A nonomino in the magnetic field B = 2

· ■ ■ ■
■ ■ ■ ·
■ ■ ■ ·

These unit squares have the origin at the picture's lower left corner. Bound the lowest eigenvalue λ₁ of the continuum (−i∇ − A)², with curl A = B and hard walls.

Bounds, including that on |A|, are rounded outwards (lower ones down, upper ones up). Percentages come from the printed bounds.

The flux is 2×9/2π = 2.86 quanta. Take A = B(0.1x − 0.5y + 0.5, 0.5x − 0.1y − 0.8).

hull corner | A/B | squared
(0, 0) | (0.5, −0.8) | 0.89
(3, 0) | (0.8, 0.7) | 1.13
(4, 2) | (−0.1, 1) | 1.01
(4, 3) | (−0.6, 0.9) | 1.17
(1, 3) | (−0.9, −0.6) | 1.17
(0, 2) | (−0.5, −1) | 1.25

So |A| ≤ 1.12B, and by the triangle inequality no √λₙ moves faster than 1.12 per unit of B. If the bound so carried for level n exceeds Ritz value n − 1, Lehmann–Goerisch restores tight lower bounds below n. Each step thus spends at least one level. At B = 0, where Lehmann–Goerisch starts the chain from Liu's bound on a higher level, 2.6970 ≤ λ₁ ≤ 2.6972. Each row carries one bound to the next field, checks it against the Ritz value below it, and encloses λ₁ there.

at the old B | new B | carried bound | Ritz | λ₁
λ₁₉ ≥ 35.58 | 0.14 | (√35.58 − 0.1568)² ≥ 33.73 | λ₁₈ ≤ 33.27 | 2.699 to 2.700
λ₁₈ ≥ 33.06 | 0.34 | (√33.06 − 0.224)² ≥ 30.53 | λ₁₇ ≤ 30.06 | 2.710 to 2.711
λ₁₆ ≥ 29.56 | 0.38 | (√29.56 − 0.0448)² ≥ 29.07 | λ₁₅ ≤ 28.74 | 2.713 to 2.715
λ₁₅ ≥ 28.54 | 0.56 | (√28.54 − 0.2016)² ≥ 26.42 | λ₁₄ ≤ 26.19 | 2.733 to 2.734
λ₁₄ ≥ 25.99 | 0.64 | (√25.99 − 0.0896)² ≥ 25.08 | λ₁₃ ≤ 24.76 | 2.744 to 2.745
λ₁₃ ≥ 24.65 | 0.76 | (√24.65 − 0.1344)² ≥ 23.33 | λ₁₂ ≤ 23.05 | 2.764 to 2.765
λ₁₂ ≥ 22.89 | 0.92 | (√22.89 − 0.1792)² ≥ 21.20 | λ₁₁ ≤ 20.98 | 2.795 to 2.796
λ₁₁ ≥ 20.93 | 1 | (√20.93 − 0.0896)² ≥ 20.11 | λ₁₀ ≤ 19.97 | 2.812 to 2.814
λ₁₀ ≥ 19.82 | 1.18 | (√19.82 − 0.2016)² ≥ 18.06 | λ₉ ≤ 17.87 | 2.858 to 2.859
λ₉ ≥ 17.84 | 1.36 | (√17.84 − 0.2016)² ≥ 16.17 | λ₈ ≤ 16.05 | 2.910 to 2.911
λ₈ ≥ 15.97 | 1.52 | (√15.97 − 0.1792)² ≥ 14.56 | λ₇ ≤ 14.51 | 2.962 to 2.963
λ₇ ≥ 14.46 | 1.72 | (√14.46 − 0.224)² ≥ 12.80 | λ₆ ≤ 12.66 | 3.035 to 3.036
λ₆ ≥ 12.60 | 1.92 | (√12.60 − 0.224)² ≥ 11.05 | λ₅ ≤ 10.98 | 3.117 to 3.118
λ₅ ≥ 10.93 | 2 | (√10.93 − 0.0896)² ≥ 10.34 | λ₄ ≤ 9.912 | 3.15199 to 3.15224

After 14 steps with 996 quintic functions (4.2 s), 3.15199 ≤ λ₁ ≤ 3.15224, a width of 0.055% of the magnetic shift, which is about 3.15224 − 2.6970 = 0.45524. Also 5.099 ≤ λ₂ ≤ 5.100 and 7.356 ≤ λ₃ ≤ 7.358. The Landau bound λ₁ ≥ B reaches 63% of λ₁, and the diamagnetic bound, which is the field-free 2.6970, reaches 86%. Uncertified, the field-free state has the position covariance C ≈ [0.271, 0.070; 0.070, 0.276], so its shift B² det C/tr C ≈ 0.511 in the best linear gauge is 1.12 times the true one.